Three spin-½ fermions on a ring with a barrier

Three spin-½ fermions (ħ = m = 1) move in the continuum on a ring of circumference 6, with −3 ≤ x ≤ 3, in the potential v(x) = 0.2χ[−0.5, 0.5], where χ is 1 on its interval and 0 elsewhere. They have the softened dipolar repulsion w(r) = 1/(r² + 0.5625)^(3/2) along the chord r = (6/π)|sin(πΔx/6)|. E is the lowest doublet without flux. What does a flux Φ of half a quantum do?

Bounds, including those on w and one-particle levels, are rounded outwards (lower ones down, upper ones up). Gaps come from the printed numbers.

The lowest one-particle levels are:
Φ | orbital | free wavenumber | energy to first order in v | certified at least
0 | 1 | 0 | 0 + 0.033 | 0.029
0 | 2, 3 | ±(1/3)π | 0.548 + 0.033 ± 0.028 | 0.553, 0.610
0 | 4, 5 | ±(2/3)π | 2.193 + 0.033 ± 0.014 | 2.212, 2.242
½ | 1, 2 | ±(1/6)π | 0.137 + 0.033 ± 0.032 | 0.138, 0.198
½ | 3, 4 | ±(1/2)π | 1.234 + 0.033 ± 0.021 | 1.245, 1.290
Dropping w gives E ≥ 2 × 0.029 + 0.553 = 0.611, and w ≥ w(6/π) ≥ 0.115 for each of three pairs raises that to 0.956.

A preliminary trial state gives E ≤ 1.86. Bazley's inequality w ≥ P[P(w + c)⁻¹P]⁻¹P − c holds for any projection P and shift c > 0. If P keeps the orbital products with energy under the cutoff 1.86 + 3c, all others stay at or above 1.86, and a finite matrix gives the bound. Projected singly, the pairs in the orbitals (1,1,2), even or odd under exchange, would trade means for harmonic means:
pair | number | ⟨w⟩ | 1/⟨1/(w + 0.3)⟩ − 0.3
(1,1) even | 1 | 0.633 | 0.344
(1,2) odd | 1.5 | 0.629 − 0.408 ≈ 0.221 | 0.182
(1,2) even | 0.5 | 0.629 + 0.408 ≈ 1.037 | 0.652
First order is about 0.611 + 0.633 + 1.5 × 0.221 + 0.5 × 1.037 ≈ 2.094. The cutoff 2.76 keeps ten doublets and gives 1.671. The best trial state's main configurations in the first eight orbitals have these uncertified weights.
orbitals | energy | in that matrix's lowest state | in the best trial state
(1,1,2) | 2 × 0.029 + 0.553 = 0.611 | 0.9442 | 0.8851
(2,3,3) | 0.553 + 2 × 0.610 = 1.773 | 0.0503 | 0.0666
(1,2,5) | 0.029 + 0.553 + 2.242 = 2.824 | left out | 0.0184
(1,3,4) | 0.029 + 0.610 + 2.212 = 2.851 | left out | 0.0177
(1,2,3) | 0.029 + 0.553 + 0.610 = 1.192 | 0.0052 | 0.0064
(2,4,4) | 0.553 + 2 × 2.212 = 4.977 | left out | 0.0016
(2,5,5) | 0.553 + 2 × 2.242 = 5.037 | left out | 0.0015
all others | – | 0.0003 | 0.0027

Rayleigh–Ritz gives upper bounds, and gaps are relative to w's effect, 1.24.
c | cutoff | states | lower | upper | gap | time
0.3 | 2.76 | 10 | 1.67 | 1.99 | 26% | 40 ms
1 | 4.86 | 30 | 1.819 | 1.883 | 5.2% | 40 ms
3 | 10.86 | 120 | 1.8532 | 1.8566 | 0.27% | 60 ms
7 | 22.86 | 378 | 1.85553 | 1.85568 | 0.012% | 0.14 s
15 | 46.86 | 1092 | 1.8556398 | 1.8556447 | 0.00040% | 0.88 s
So 1.8556398 ≤ E ≤ 1.8556447. The trial state has ⟨Σw⟩ ≈ 1.05 and largest natural occupations 1.820, 0.981, 0.156, 0.022.

The same method encloses the other states.
state | bound without w | main orbitals and weight | lower | upper | minus E
lowest quartet at Φ = 0 | 1.192 | (1,2,3), 99% | 2.009737 | 2.009750 | [0.1540923, 0.1541102]
lowest doublet at Φ = ½ | 0.474 | (1,1,2), 88% | 1.7233167 | 1.7233215 | [−0.1323280, −0.1323183]
lowest quartet at Φ = ½ | 1.581 | (1,2,3), 99% | 2.395496 | 2.395509 | [0.5398513, 0.5398692]
The flux lowers the ground state by between 0.1323183 and 0.1323280. The ground state is a doublet at both fluxes.

Other repulsions give:
w | ground state at Φ = 0 | at Φ = ½ | shift
0.1/(r² + 0.5625)^(3/2) | doublet [0.75747, 0.75748] | doublet [0.62170, 0.62171] | [−0.13578, −0.13576]
0.25/(r² + 0.5625)^(3/2) | doublet [0.96527, 0.96529] | doublet [0.83086, 0.83088] | [−0.13443, −0.13439]
0.5/(r² + 0.5625)^(3/2) | doublet [1.28705, 1.28710] | doublet [1.15405, 1.15409] | [−0.13305, −0.13296]
1.5/(r² + 0.5625)^(3/2) | doublet [2.35177, 2.35184] | doublet [2.21892, 2.21899] | [−0.13292, −0.13278]